A one-dimensional mixture of five Bose gases with contact repulsion

Spinless particles fill an infinite line, with ħ = 1, total density 1 and pair potentials λc δ(x − x′). We bound the ground-state energy per particle, E, at λ = 0.02, 0.1, 1 and 2.

Species | Density | Mass | c with A | c with B | c with C | c with D | c with E
A (boson) | 0.1 | 1 | 3 | 1 | 5 | 1 | 1
B (boson) | 0.2 | 2 | 1 | 4 | 2 | 4 | 4
C (boson) | 0.2 | 1 | 5 | 2 | 3 | 1 | 1
D (boson) | 0.3 | 1 | 1 | 4 | 1 | 6 | 4
E (boson) | 0.2 | 1 | 1 | 4 | 1 | 4 | 4

Bounds on E and e(γ) are rounded outwards (lower ones down, upper ones up). Gaps come from the printed numbers.

A Lieb–Liniger gas of density n, inverse mass μ and coupling g has the energy density μn³e(γ)/2, with γ = g/(μn). Here e rises from γ at weak coupling to π²/3, and is enclosed from its integral equation, at the unrounded γ. The lowest state of any symmetry is bosonic, so this is a lower bound for any set of species that share μ and g. Split H into such pieces, where the μ's of those that hold a species add to at most its 1/mass, and the g's of those that hold a pair to at most its λc. The pieces' energies add to a lower bound.

λ | Piece | n | μ | g | γ | e(γ) ≥ | Energy
0.02 | ABCDE | 1 | 0.16 | 0.02 | 0.125 | 0.10725 | 0.008580
0.02 | BDE | 0.7 | 0.336 | 0.06 | 0.255 | 0.20461 | 0.011790
0.02 | AC | 0.3 | 0.836 | 0.04 | 0.159 | 0.13410 | 0.001513
0.02 | D | 0.3 | 0.504 | 0.04 | 0.265 | 0.21131 | 0.001438
So E ≥ 0.02332. Unused coupling: AC 0.04, BC 0.02.
0.1 | ABCDE | 1 | 0.17 | 0.1 | 0.588 | 0.4189 | 0.03561
0.1 | BDE | 0.7 | 0.33 | 0.3 | 1.30 | 0.7772 | 0.04399
0.1 | AC | 0.3 | 0.83 | 0.2 | 0.803 | 0.5388 | 0.00604
0.1 | D | 0.3 | 0.5 | 0.2 | 1.33 | 0.7923 | 0.00535
So E ≥ 0.0909. Unused coupling: AC 0.2, BC 0.1.
1 | ABCDE | 1 | 0.31 | 1 | 3.23 | 1.409 | 0.2184
1 | BDE | 0.7 | 0.19 | 1.4 | 10.5 | 2.346 | 0.0764
1 | AC | 0.3 | 0.69 | 2 | 9.66 | 2.286 | 0.0213
1 | DE | 0.5 | 0.5 | 1.57 | 6.28 | 1.955 | 0.0611
So E ≥ 0.377. Unused coupling: AC 2, BB 1.6, BC 1, BD 1.6, BE 1.6, DD 2.03, DE 0.03, EE 0.03.
2 | ABCDE | 1 | 0.42 | 2 | 4.76 | 1.728 | 0.3629
2 | BDE | 0.7 | 0.08 | 1.5 | 26.8 | 2.851 | 0.0391
2 | AC | 0.3 | 0.58 | 4 | 23.0 | 2.788 | 0.0218
2 | DE | 0.5 | 0.5 | 4.5 | 18.0 | 2.671 | 0.0835
So E ≥ 0.507. Unused coupling: AC 4, BB 4.5, BC 2, BD 4.5, BE 4.5, DD 4.

From above, a group of species shares one Lieb–Liniger wavefunction, with μ averaged over its particles and g over its pairs. Groups that overlap are independent, and add the mean field λc n n′ for each two of their species. Separate domains divide the line; n is then the density inside one, and its energy is weighted by its share.

λ | Group | Domain (share) | n | μ | g | γ | e(γ) ≤ | Energy
0.02 | A | 1 (0.28) | 5/14 | 1 | 0.06 | 0.168 | 0.1407 | 0.000897
0.02 | B | 1 (0.28) | 5/7 | 0.5 | 0.08 | 0.224 | 0.1823 | 0.004651
0.02 | C | 2 (0.72) | 5/18 | 1 | 0.06 | 0.216 | 0.1765 | 0.001362
0.02 | DE | 2 (0.72) | 25/36 | 1 | 0.0944 | 0.136 | 0.1159 | 0.013973
Mean field adds 0.004206, so E ≤ 0.02509.
0.1 | A | 1 (0.28) | 5/14 | 1 | 0.3 | 0.840 | 0.5583 | 0.00356
0.1 | B | 1 (0.28) | 5/7 | 0.5 | 0.4 | 1.12 | 0.6966 | 0.01777
0.1 | C | 2 (0.72) | 5/18 | 1 | 0.3 | 1.08 | 0.6778 | 0.00523
0.1 | DE | 2 (0.72) | 25/36 | 1 | 0.472 | 0.680 | 0.4715 | 0.05685
Mean field adds 0.02103, so E ≤ 0.1045.
1 | A | 1 (0.27) | 10/27 | 1 | 3 | 8.10 | 2.156 | 0.0148
1 | B | 1 (0.27) | 20/27 | 0.5 | 4 | 10.8 | 2.365 | 0.0649
1 | C | 2 (0.73) | 20/73 | 1 | 3 | 11.0 | 2.374 | 0.0178
1 | DE | 2 (0.73) | 50/73 | 1 | 4.72 | 6.89 | 2.031 | 0.2382
Mean field adds 0.2111, so E ≤ 0.547.
2 | AC | 1 (0.8) | 0.375 | 1 | 70/9 | 20.7 | 2.742 | 0.0578
2 | DE | 1 (0.8) | 0.625 | 1 | 9.44 | 15.1 | 2.577 | 0.2517
2 | B | 2 (0.2) | 1 | 0.5 | 8 | 16.0 | 2.609 | 0.1305
Mean field adds 0.3750, so E ≤ 0.815.

Method | λ = 0.02 | λ = 0.1 | λ = 1 | λ = 2
E ≥, pieces of one species (0.05 s per λ) | 0.00753 | 0.0256 | 0.065 | 0.071
E ≥, pieces of up to two species (0.2 s) | 0.01554 | 0.0587 | 0.199 | 0.234
E ≥, pieces of up to three species (0.3 s) | 0.02128 | 0.0827 | 0.325 | 0.411
E ≥, pieces of up to four species (0.4 s) | 0.02293 | 0.0888 | 0.361 | 0.478
E ≥, pieces of up to five species (0.5 s) | 0.02332 | 0.0909 | 0.377 | 0.507
E ≤, all independent | 0.02734 | 0.1247 | 1.056 | 2.052
E ≤, one group | 0.02676 | 0.1162 | 0.645 | 0.901
E ≤, all apart | 0.03674 | 0.1537 | 0.746 | 0.986
E ≤, best grouping | 0.02509 | 0.1045 | 0.547 | 0.815
best gap/upper bound | 7.1% | 13% | 31% | 38%